Kerr modes with frequency doubling on a single bond

The a are boson annihilation operators, with no limit on the numbers n = a†a. Enclose the lowest eigenvalue E₀ of
  (a) H = a₁†a₁ + a₂†a₂ + 2a₁†²a₁² + 2a₂†²a₂² − (12a₁² + 12a₂² + 3a₂†²a₁ + h.c.)
  (b) H = −4a₁†a₁ − 4a₂†a₂ + 3a₁†²a₁² + 3a₂†²a₂² − (3a₁² + 3a₂² + 2a₂†²a₁ + h.c.)
  (c) H = −4a₁†a₁ − 8a₂†a₂ + 2a₁†²a₁² + a₂†²a₂² − (2a₁² + 2a₂² + 2a₂†²a₁ + h.c.)
  (d) H = a₁†²a₁² + a₂†²a₂² − (3a₁² + 3a₂² + 4a₂†²a₁ + h.c.)

Bounds are rounded outwards (lower ones down, upper ones up). Percentages come from the rounded numbers as printed.

(a) With |A|² = A†A, put each term that changes the n's into a square:
  (3/4)|4a₁ − a₂²|² = 12a₁†a₁ + (3/4)a₂†²a₂² − (3a₂†²a₁ + h.c.)
  (4/3)|−9 + a₁²|² = 108 + (4/3)a₁†²a₁² − (12a₁² + h.c.)
  (6/5)|−10 + a₂²|² = 120 + (6/5)a₂†²a₂² − (12a₂² + h.c.)
Since a†²a² = n(n − 1), what is left is −228 and a function of each whole number n:
  (2/3)n₁(n₁ − 1) − 11n₁ ≥ −51, at n₁ = 9
  (1/20)n₂(n₂ − 1) + n₂ ≥ 0, at n₂ = 0
The squares are nonnegative, so adding all this gives E₀ ≥ −279.

For an upper bound, take coherent states with α = (2.8, 3.2), which replace each a and a† by its α. Then ⟨H⟩ = 7.84 + 10.24 + 2·61.4656 + 2·104.8576 − 24·7.84 − 24·10.24 − 6·28.672 = −255.2256.

Hence −279 ≤ E₀ ≤ −255.2256, a gap of 9.3% of the trial energy's depth below the vacuum (at 0).

(b) Take
  (1/3)|3a₁ − 2a₂²|² = 3a₁†a₁ + (4/3)a₂†²a₂² − (2a₂†²a₁ + h.c.)
  (1/7)|−7 + 3a₁²|² = 7 + (9/7)a₁†²a₁² − (3a₁² + h.c.)
  |−3 + a₂²|² = 9 + a₂†²a₂² − (3a₂² + h.c.)
What is left is −16 and
  (12/7)n₁(n₁ − 1) − 7n₁ ≥ −75/7, at n₁ = 3
  (2/3)n₂(n₂ − 1) − 4n₂ ≥ −8, at n₂ = 3
So E₀ ≥ −243/7 ≥ −34.7143.

For an upper bound, take coherent states with α = (1.6, 1.6). Then ⟨H⟩ = −4·2.56 − 4·2.56 + 3·6.5536 + 3·6.5536 − 6·2.56 − 6·2.56 − 4·4.096 = −28.2624.

Hence −34.7143 ≤ E₀ ≤ −28.2624, a gap of 23% of the trial energy's depth below the vacuum (at 0). Numerically (uncertified) E₀ ≈ −29.6928, so the lower bound has 78% of the slack.

(c) Take
  (1/2)|4a₁ − a₂²|² = 8a₁†a₁ + (1/2)a₂†²a₂² − (2a₂†²a₁ + h.c.)
  (1/2)|−4 + a₁²|² = 8 + (1/2)a₁†²a₁² − (2a₁² + h.c.)
  (1/6)|−12 + a₂²|² = 24 + (1/6)a₂†²a₂² − (2a₂² + h.c.)
What is left is −32 and
  (3/2)n₁(n₁ − 1) − 12n₁ ≥ −30, at n₁ = 4
  (1/3)n₂(n₂ − 1) − 8n₂ ≥ −52, at n₂ = 12
So E₀ ≥ −114.

For an upper bound, take coherent states with α = (2, 3). Then ⟨H⟩ = −4·4 − 8·9 + 2·16 + 81 − 4·4 − 4·9 − 4·18 = −99.

Hence −114 ≤ E₀ ≤ −99, a gap of 15% of the trial energy's depth below the vacuum (at 0). Numerically E₀ ≈ −103.1268, so the lower bound has 72% of the slack.

(d) Take
  (2/3)|6a₁ − a₂²|² = 24a₁†a₁ + (2/3)a₂†²a₂² − (4a₂†²a₁ + h.c.)
  (1/4)|−12 + a₁²|² = 36 + (1/4)a₁†²a₁² − (3a₁² + h.c.)
  (1/3)|−9 + a₂²|² = 27 + (1/3)a₂†²a₂² − (3a₂² + h.c.)
What is left is −63 and
  (3/4)n₁(n₁ − 1) − 24n₁ ≥ −204, at n₁ = 16
  nothing on site 2
So E₀ ≥ −267.

For an upper bound, take coherent states with α = (3.5, 4). Then ⟨H⟩ = 150.0625 + 256 − 6·12.25 − 6·16 − 8·56 = −211.4375.

Hence −267 ≤ E₀ ≤ −211.4375, a gap of 26% of the trial energy's depth below the vacuum (at 0).